An electron in a nanocrystal of cubic symmetry with 50 facets

In nm, the crystal is cut out by x ≤ 4, x + y ≤ 5, x + y + z ≤ 6 and 2x + y + z ≤ 9, with their images under every permutation and sign change of x, y and z. Bound the lowest eigenvalue λ of the continuum −∇² with hard walls, and the confinement energy 38.1λ/m meV for an effective mass of m = 0.04 electron masses.

Bounds are rounded outwards (lower ones down, upper ones up). Gaps, percentages and energies in meV come from the printed bounds.

facet | copies | corners | area | distance from (0, 0, 0) | copies×area/distance
x = 4 | 6 | (4, 0, −1), (4, 1, 0), (4, 0, 1), (4, −1, 0) | 2 | 4 | 3
x + y = 5 | 12 | (3, 2, −1), (2, 3, −1), (1, 4, 0), (2, 3, 1), (3, 2, 1), (4, 1, 0) | 4√2 | 5√2/2 | 96/5
x + y + z = 6 | 8 | (3, 2, 1), (2, 3, 1), (1, 3, 2), (1, 2, 3), (2, 1, 3), (3, 1, 2) | 3√3 | 2√3 | 12
2x + y + z = 9 | 24 | (4, 1, 0), (3, 2, 1), (3, 1, 2), (4, 0, 1) | √6 | 3√6/2 | 16

The volume is 16 + 80 + 48 + 72 = 216, and a ball of that volume has a lower level (Faber–Krahn), so λ ≥ 0.7123. A trial state that is constant on scaled copies of the surface gives λ ≤ π²Σ(area/distance)/(3×volume) ≈ π²×50.200/(3×216.00), at most 0.7646.

The section at height z or −z has the area S = 46 − 4z² for 0 ≤ z ≤ 1, 52 − 8z − 2z² for 1 ≤ z ≤ 2, 68 − 24z + 2z² for 2 ≤ z ≤ 3 and 98 − 40z + 4z² for 3 ≤ z ≤ 4. By Faber–Krahn in the plane it costs at least V = (2.4048255…)²π/S, so the lowest level of −f″ + Vf is a lower bound. With each slab's least V, integrate −f″ + Vf = 0.649f downwards from f(4) = 0:

down to z | largest S | V ≥ | −f′/f
3.75 | 4.250 | 4.27 | 4.30
3.5 | 7.000 | 2.59 | 2.34
3.25 | 10.25 | 1.77 | 1.66
3 | 14.00 | 1.29 | 1.29
2.75 | 17.13 | 1.06 | 1.06
2.5 | 20.50 | 0.886 | 0.883
2.25 | 24.125 | 0.753 | 0.745
2 | 28.00 | 0.648 | 0.628
1.75 | 31.88 | 0.569 | 0.525
1.5 | 35.50 | 0.511 | 0.433
1.25 | 38.88 | 0.467 | 0.350
1 | 42.00 | 0.432 | 0.271
0.75 | 43.75 | 0.415 | 0.199
0.5 | 45.00 | 0.403 | 0.131
0.25 | 45.75 | 0.397 | 0.065
0 | 46.00 | 0.394 | 0.0011

With no node and f still growing at the middle, λ ≥ 0.649. Among states even under x → −x, y → −y and z → −z, Liu's Crouzeix–Raviart bound (11442 faces) puts the first two levels above 0.694 and 2.01. Given the second, Lehmann–Goerisch turns each Ritz upper bound into a lower one, here with polynomials on 144 tetrahedra:

degree | functions | lower | upper | gap/upper | time
2 | 196 | 0.7232 | 0.7318 | 1.2% | 30 ms
3 | 654 | 0.72612 | 0.72696 | 0.12% | 60 ms
4 | 1544 | 0.72638 | 0.72662 | 0.033% | 0.2 s
6 | 5196 | 0.726471 | 0.726514 | 0.0059% | 0.8 s

With 0.726471 ≤ λ ≤ 0.726514, the energy is 691.963 to 692.005 meV, of which Faber–Krahn proves 98% and the slices 89%. The lowest level that is odd under x → −x lies in [1.48060, 1.48128], by the same method, so it is 718.26 to 718.96 meV higher.